Ground state of 6 logarithmic charges on the interval (−2, 3) beside 3 fixed charges

6 classical unit charges move on the interval (−2, 3), with the pair energy −ln|x − x′|. Each also has the energy U(x) = −ln|x + 2| − (3/2) ln|x| − 3 ln|x − 3|, from a charge 1 fixed at −2, a charge 3/2 fixed at 0 and a charge 3 fixed at 3. Find the lowest energy E₀, and how many charges lie on each side of 0.

Bounds, including the cost of any other n, are rounded outwards (lower ones down, upper ones up). Gaps come from the printed bounds.

With the order fixed, and the number n of charges left of 0, every term is convex, so the energy lies above its tangent plane and a stationary point is that sector's minimum. Following Stieltjes, let y = Π(x − x_i). The force on x_i from the other mobile charges is y″/(2y′), and must equal U′ = −1/(x + 2) − (3/2)/x − 3/(x − 3). So (x³ − x² − 6x)y″ + (11x² + 3x − 18)y′ vanishes at all 6 zeros of y, and is a multiple of y. The leading power fixes the factor as 96x + λ, with λ still free.

Moving 96xy to the left leaves a tridiagonal eigenvalue problem for λ:
1 ↦ −96x
x ↦ −85x² + 3x − 18
x² ↦ −72x³ + 4x² − 48x
x³ ↦ −57x⁴ + 3x³ − 90x²
x⁴ ↦ −40x⁵ − 144x³
x⁵ ↦ −21x⁶ − 5x⁵ − 210x⁴
x⁶ ↦ −12x⁶ − 288x⁵
The leading minors of λ minus this matrix, by the three-term recursion, are
λ
λ² − 3λ − 1728
λ³ − 7λ² − 5796λ + 6912
λ⁴ − 10λ³ − 12255λ² + 43740λ + 11176704
λ⁵ − 10λ⁴ − 20463λ³ + 101196λ² + 58750272λ − 56733696
λ⁶ − 5λ⁵ − 28913λ⁴ + 82881λ³ + 162198252λ² − 130398336λ − 94167982080
λ⁷ + 7λ⁶ − 35021λ⁵ − 203595λ⁴ + 286953048λ³ + 1203947280λ² − 451054407168λ − 786890391552

The last has 7 real roots. Each gives a y with a different n, as isolating its zeros in interval arithmetic shows, so every sector is covered. Σx and E use the unrounded zeros.
λ | Σx | zeros | n | E, at least
−154.514 | −6.786 | −1.903, −1.684, −1.368, −0.989, −0.595, −0.247 | 6 | −15.7117
−96.923 | −4.044 | −1.885, −1.627, −1.254, −0.811, −0.366, 1.898 | 5 | −22.9126
−46.821 | −1.658 | −1.864, −1.555, −1.107, −0.572, 1.321, 2.119 | 4 | −26.7520
−1.74 | 0.489 | −1.835, −1.459, −0.895, 0.852, 1.581, 2.244 | 3 | −27.699531
44.042 | 2.669 | −1.79, −1.293, 0.527, 1.134, 1.757, 2.335 | 2 | −25.8916
95.339 | 5.111 | −1.694, 0.337, 0.806, 1.349, 1.901, 2.411 | 1 | −21.0593
153.617 | 7.887 | 0.232, 0.587, 1.035, 1.53, 2.024, 2.478 | 0 | −12.6307
Each sector attains its E, so −27.699531 ≤ E₀ ≤ −27.699530, with n = 3. Any other n costs at least 0.94 more. For n = 3, y ≈ x⁶ − 0.4886x⁵ − 7.160x⁴ + 1.581x³ + 14.42x² − 0.7005x − 7.247.

Cluster bounds, for comparison. Averaging over all subsets of m charges, E is 30/(m(m − 1)) times the mean energy of a subset in the weaker field tU, with t = (m − 1)/5. The same equation gives a subset's minimum. The last column is the gap per pair, relative to the unit coupling.
m | t | best positions | minimum | factor | lower bound | gap
2 | 1/5 | −1.665, 1.813 | −2.65377 | 15 | −39.807 | 81%
3 | 2/5 | −1.791, −0.839, 1.873 | −6.48088 | 5 | −32.405 | 31%
4 | 3/5 | −1.792, −1.079, 1.06, 2.13 | −12.220401 | 5/2 | −30.552 | 19%
5 | 4/5 | −1.838, −1.399, −0.749, 1.219, 2.126 | −19.07018 | 3/2 | −28.606 | 6.0%